The lowest π level of charges 3 and −1 at R = 2.9, by local energies

In atomic units and in the 3D continuum, one electron has h = −∇²/2 − 3/r₁ + 1/r₂, with the two centres fixed 2.9 apart. Bound its lowest energy E with angular momentum 1 about the axis.

Final and intermediate bounds are rounded outwards (lower ones down, upper ones up), with their coefficients and those of P rounded in the safe direction. Gaps come from the printed bounds.

1. One centre. Dropping 1/r₂ leaves an atom, whose lowest level here has n = 2: E ≥ −3²/8 = −1.125.

2. Separation. Put ξ = (r₁ + r₂)/2.9, η = (r₂ − r₁)/2.9, x = (1 − η)/2 and ψ = ρe^(iφ)·(ξ + c)^σ·e^(βη − pξ)P(x), with σ = 5.8/(2p) − 2. Then hψ/ψ + 2p²/2.9² = (GP/P − f)/(2r₁r₂), where y = 1/(ξ + c),
f = σ[2pc + σ + 3 − 2(p(c² − 1) + c(σ + 1))y + (σ − 1)(c² − 1)y²] and GP = x(1 − x)(4(p² − β²)P + 4βP′ − P″) + (1 − 2x)((4β − 11.6)P − 2P′).
By Barta's inequality, P > 0 and GP ≥ P·max f prove that h, at angular momentum 1, is at least −2p²/R², with R the distance between the centres. P comes from the power series, and a polynomial is nonnegative on [0, 1] if its coefficients' running sums are. Here ρ and φ are cylindrical coordinates.
At p = 1.92, σ = 5.8/3.84 − 2 ≈ −0.48958, and c = 0.9 gives f ≤ −2.921 + 0.093y − 0.138y² ≤ −2.905 for 0 < y ≤ 1/1.9.
With β = 2.2, P = 1 has GP + 2.905P = 0.105 + 0.9856x + 4.6144x², with running sums 0.105, 1.0906, 5.705.
So E ≥ −2·1.92²/2.9² ≥ −0.87668.
At p = 1.859, σ = 5.8/3.718 − 2 ≈ −0.44002, and c = 0.89 gives f ≤ −2.5824 + 0.0985y − 0.1317y² ≤ −2.5639 for 0 < y ≤ 1/1.89.
With β = 1.9, P = 1 − 0.72x has GP + 2.5639P = 0.0039 + 0.065516x + 0.77233872x² − 0.44386272x³, with running sums 0.0039, 0.069416, 0.84175472, 0.397892.
So E ≥ −2·1.859²/2.9² ≥ −0.82186.
At p = 1.8517, σ = 5.8/3.7034 − 2 ≈ −0.43387, and c = 0.89 gives f ≤ −2.54342 + 0.10317y − 0.12933y² ≤ −2.52284 for 0 < y ≤ 1/1.89.
With β = 1.8, P = 1 − 0.9386x + 0.1341x² has GP + 2.52284P = 0.00004 + 0.000153936x + 0.054577257784x² + 0.059112532412x³ − 0.101268506196x⁴, with running sums 0.00004, 0.000193936, 0.054771193784, 0.113883726196, 0.01261522.
So E ≥ −2·1.8517²/2.9² ≥ −0.81541.

3. A trial state. Take ρe^(iφ)·e^(−2ξ)Y with Y = 1 + 2.7η + 4η² + 2.6η³. The volume element is (ξ² − η²)dξ dη. So for charges Z₁ and Z₂ and a decay rate w in ξ, ⟨h⟩ = 2⟨w²(ξ² − 1) + (1 − η²)Y′²/Y² − R(Z₁ + Z₂)ξ − R(Z₁ − Z₂)η⟩/(R²⟨ξ² − η²⟩), with separate averages over ξ and η. The prefactor is harmonic, so it only changes the weights. The weight (ξ² − 1)e^(−4ξ) on ξ > 1 gives ⟨ξ⟩ = 1.55 and ⟨ξ²⟩ = 2.55. Also
Y² = 1 + 5.4η + 15.29η² + 26.8η³ + 30.04η⁴ + 20.8η⁵ + 6.76η⁶ and (1 − η²)Y′² = 7.29 + 43.2η + 98.83η² + 81.6η³ − 45.28η⁴ − 124.8η⁵ − 60.84η⁶.
The weight (1 − η²)Y² has mean 2921/630 on |η| < 1, and gives ⟨η⟩ = 9172/14605, ⟨η²⟩ ≈ 0.452337 and ⟨(1 − η²)Y′²/Y²⟩ ≈ 2.91566. So
⟨h⟩ ≈ 2(2²·1.55 + 2.91566 − 5.8·1.55 − 11.6·0.628004)/(2.9²(2.55 − 0.452337)), and ⟨h⟩ ≤ −0.81163.

Result: −0.81541 ≤ E ≤ −0.81163. Relative to the trial state's total binding, 0.81163, the gaps are 38.6% (one centre), 8.0% (P of degree 0), 1.3% (P of degree 1) and 0.47% (P of degree 2). Numerical separation gives −0.81485 (uncertified), 0.00056 above the lower bound and 0.00322 below the upper. At p = 1.8517, the best functions of ξ and η would have max f ≈ −2.523344 and min GP/P ≈ −2.518462 (uncertified), where the proof has −2.52284 for both.
With the centres' own energy −3/2.9, the total lies between −1.84990 and −1.84611, at least 0.72111 below the separated limit −9/8.

Second case. One electron has h = −∇²/2 − 3/r₁ + 1/r₂, with the two centres fixed 4.4 apart.

1. One centre. As in the last case.

2. Separation. Put ξ = (r₁ + r₂)/4.4, η = (r₂ − r₁)/4.4, x = (1 − η)/2 and ψ = ρe^(iφ)·(ξ + c)^σ·e^(βη − pξ)P(x), with σ = 8.8/(2p) − 2. Then hψ/ψ + 2p²/4.4² = (GP/P − f)/(2r₁r₂), where y = 1/(ξ + c),
f = σ[2pc + σ + 3 − 2(p(c² − 1) + c(σ + 1))y + (σ − 1)(c² − 1)y²] and GP = x(1 − x)(4(p² − β²)P + 4βP′ − P″) + (1 − 2x)((4β − 17.6)P − 2P′).
At p = 3.04, σ = 8.8/6.08 − 2 ≈ −0.55263, and c = 0.94 gives f ≤ −4.510 + 0.074y − 0.099y² ≤ −4.496 for 0 < y ≤ 1/1.94.
With β = 3.3, P = 1 has GP + 4.496P = 0.096 + 2.2064x + 6.5936x², with running sums 0.096, 2.3024, 8.896.
So E ≥ −2·3.04²/4.4² = −2888/3025 ≥ −0.95472.
At p = 2.973, σ = 8.8/5.946 − 2 ≈ −0.52001, and c = 0.936 gives f ≤ −4.1837 + 0.0842y − 0.0979y² ≤ −4.1655 for 0 < y ≤ 1/1.936.
With β = 3, P = 1 − 0.72x has GP + 4.1655P = 0.0055 + 0.067756x + 1.68554448x² − 0.46446048x³, with running sums 0.0055, 0.073256, 1.75880048, 1.29434.
So E ≥ −2·2.973²/4.4² ≥ −0.91310.
At p = 2.965, σ = 8.8/5.93 − 2 ≈ −0.51602, and c = 0.936 gives f ≤ −4.1459 + 0.0884y − 0.0969y² ≤ −4.1257 for 0 < y ≤ 1/1.936.
With β = 3, P = 1 − 0.738x − 0.059x² has GP + 4.1257P = 0.0017 − 0.0010666x + 0.1227875x² + 0.1881671x³ − 0.0492709x⁴, with running sums 0.0017, 0.0006334, 0.1234209, 0.311588, 0.2623171.
So E ≥ −2·2.965²/4.4² ≥ −0.90819.

3. A trial state. Take ρe^(iφ)·e^(−3.2ξ)Y with Y = 1 + 3η + 6η² + 11η³ + 8η⁴. The weight (ξ² − 1)e^(−6.4ξ) on ξ > 1 gives ⟨ξ⟩ = 1579/1184 and ⟨ξ²⟩ = 17367/9472. Also
Y² = 1 + 6η + 21η² + 58η³ + 118η⁴ + 180η⁵ + 217η⁶ + 176η⁷ + 64η⁸ and (1 − η²)Y′² = 9 + 72η + 333η² + 912η³ + 1515η⁴ + 1128η⁵ − 833η⁶ − 2112η⁷ − 1024η⁸.
The weight (1 − η²)Y² has mean 21242/1155 on |η| < 1, and gives ⟨η⟩ = 23188/31863, ⟨η²⟩ ≈ 0.5632166 and ⟨(1 − η²)Y′²/Y²⟩ = 8192/1677. So
⟨h⟩ ≈ 2(3.2²·0.833509 + 4.884914 − 8.8·1.333615 − 17.6·0.7277406)/(4.4²(1.833509 − 0.5632166)), and ⟨h⟩ ≤ −0.90465.

Result: −0.90819 ≤ E ≤ −0.90465. Relative to the trial state's total binding, 0.90465, the gaps are 24.4% (one centre), 5.5% (P of degree 0), 0.93% (P of degree 1) and 0.39% (P of degree 2). Numerical separation gives −0.90757 (uncertified). At p = 2.965, the best functions of ξ and η would have max f ≈ −4.12598 and min GP/P ≈ −4.11843 (uncertified), where the proof has −4.1257 for both.
With the centres' own energy −3/4.4, the total lies between −1.59001 and −1.58646, at least 0.46146 below the separated limit −9/8.